The one-dimensional soft-Coulomb model of [H–Li–He–H]³⁺

Four electrons on a continuous line repel by w(r) = 1/√(r² + 0.5625), in atomic units. Fixed nuclei of charges 1, 3, 2 and 1 at x = −3.25, −0.75, 1.25 and 3.25 attract each with v(x) = −1/√((x + 3.25)² + 0.5625) − 3/√((x + 0.75)² + 0.5625) − 2/√((x − 1.25)² + 0.5625) − 1/√((x − 3.25)² + 0.5625). E is the lowest singlet, and E′ the lowest triplet. Nuclear repulsion is not included.

Bounds, including those on v, orbital energies and Onsager's cost, are rounded outwards (lower ones down, upper ones up). Gaps and the percentage recovered come from the printed numbers.

Cutting the line at ±9 with Neumann conditions can only lower E, and v ≥ −0.818 outside. With one, two, three or four electrons out there, their repulsion dropped and the rest bounded as below, the energy is at least −11.403 − 0.818 = −12.221, −8.608 − 2 × 0.818 = −10.244, −4.746 − 3 × 0.818 = −7.200 or −4 × 0.818 = −3.272. So a lower bound for |x| < 9 holds on the whole line, up to −12.221.

At the nuclei, v(−3.25) = −4/3 − 3/√6.8125 − 2/√20.8125 − 1/√42.8125 = −3.074, v(−0.75) = −1/√6.8125 − 4 − 2/√4.5625 − 1/√16.5625 = −5.565, v(1.25) = −1/√20.8125 − 3/√4.5625 − 8/3 − 1/√4.5625 = −4.759 and v(3.25) = −1/√42.8125 − 3/√16.5625 − 2/√4.5625 − 4/3 = −3.160. Inside the cuts, orbitals 1 to 5 have energies of at least −4.746, −3.971, −3.150, −2.701, −2.274. Dropping w gives E ≥ −2 × 4.746 − 2 × 3.971 = −17.434.

Onsager: w is positive definite, so the four electrons with countercharges 0.4, 1.6, 1.3 and 0.4 at −3.25, −0.75, 1.25 and 3.25 have energy ≥ 0, self-terms included. In place of their repulsion, v becomes −0.6/√((x + 3.25)² + 0.5625) − 1.4/√((x + 0.75)² + 0.5625) − 0.7/√((x − 1.25)² + 0.5625) − 0.6/√((x − 3.25)² + 0.5625), at a cost of ½(4 + 0.4² + 1.6² + 1.3² + 0.4²)w(0) + 2.6w(2) + 0.64w(2.5) + 0.64w(4) + 0.52w(4.5) + 0.16w(6.5) ≤ 7.472. The new levels inside the cuts give E ≥ −2 × 2.057 − 2 × 1.556 − 7.472 = −14.698, recovering 70% of w's effect (about 3.93).

A preliminary trial state gives E ≤ −13.49. Bazley's inequality w ≥ P[P(w + c)⁻¹P]⁻¹P − c holds for any projection P and shift c > 0. If P keeps the orbital products with energy under the cutoff −13.49 + 6c, all others stay at or above −13.49, and a finite matrix gives the bound. Projected singly, the pairs in the orbitals (1,1,2,2), even or odd under exchange, would trade means for harmonic means:
pair | number | ⟨w⟩ | 1/⟨1/(w + 0.02)⟩ − 0.02
(1,1) even | 1 | 0.944 | 0.831
(1,2) odd | 3 | 0.696 − 0.145 ≈ 0.551 | 0.488
(1,2) even | 1 | 0.696 + 0.145 ≈ 0.841 | 0.695
(2,2) even | 1 | 0.784 | 0.597
First order is about −17.434 + 0.944 + 3 × 0.551 + 0.841 + 0.784 ≈ −13.212. The cutoff −13.37 keeps 47 singlets and gives −13.550. The best trial state's main configurations in the first eight orbitals have these uncertified weights.
orbitals | energy | in that matrix's lowest state | in the best trial state
(1,1,2,2) | −2 × 4.746 − 2 × 3.971 = −17.434 | 0.7743 | 0.7621
(1,1,2,4) | −2 × 4.746 − 3.971 − 2.701 = −16.164 | 0.1397 | 0.1475
(1,2,2,3) | −4.746 − 2 × 3.971 − 3.150 = −15.838 | 0.0526 | 0.0525
(1,1,2,3) | −2 × 4.746 − 3.971 − 3.150 = −16.613 | 0.0198 | 0.0196
(1,1,3,3) | −2 × 4.746 − 2 × 3.150 = −15.792 | 0.0062 | 0.0070
(1,2,3,4) | −4.746 − 3.971 − 3.150 − 2.701 = −14.568 | 0.0014 | 0.0018
(1,1,2,5) | −2 × 4.746 − 3.971 − 2.274 = −15.737 | 0.0015 | 0.0015
all others | – | 0.0045 | 0.0080

Rayleigh–Ritz with walls at ±9 gives upper bounds, and gaps are relative to w's effect, 3.93.
c | cutoff | Neumann states | lower | upper | gap | time
0.02 | −13.37 | 47 | −13.550 | −13.496 | 1.4% | 50 ms
0.2 | −12.29 | 114 | −13.524 | −13.501 | 0.59% | 70 ms
0.5 | −10.49 | 363 | −13.5115 | −13.5037 | 0.20% | 0.15 s
1 | −7.49 | 1565 | −13.5067 | −13.5045 | 0.056% | 1.5 s
So −13.5067 ≤ E ≤ −13.5045. The trial state has ⟨Σw⟩ ≈ 3.60 and largest natural occupations 1.991, 1.968, 0.028, 0.010, with 0.19, 1.91, 1.54 and 0.36 electrons nearest to x = −3.25, −0.75, 1.25 and 3.25.

The same method encloses the other state.
state | bound without w (inside the cuts) | main orbitals and weight | lower | upper | minus E
lowest triplet | −16.613 | (1,1,2,3), 70% | −13.1291 | −13.1251 | [0.3754, 0.3816]

Moving the four nuclei gives:
spacings | nuclear repulsion | that plus E | E′ − E
1.5, 1, 1 | 10.6390 | [−5.9918, −5.9885] | [0.5740, 0.5839]
2, 1.5, 1.5 | 7.9014 | [−6.9630, −6.9578] | [0.4242, 0.4341]
2.5, 2, 2 | 6.22309 | [−7.2837, −7.2814] | [0.3754, 0.3816]
3, 2.5, 2.5 | 5.1133 | [−7.4064, −7.3988] | [0.3441, 0.3667]
4, 3.5, 3.5 | 3.7543 | [−7.508, −7.491] | [0.283, 0.315]
The total falls at each step outwards.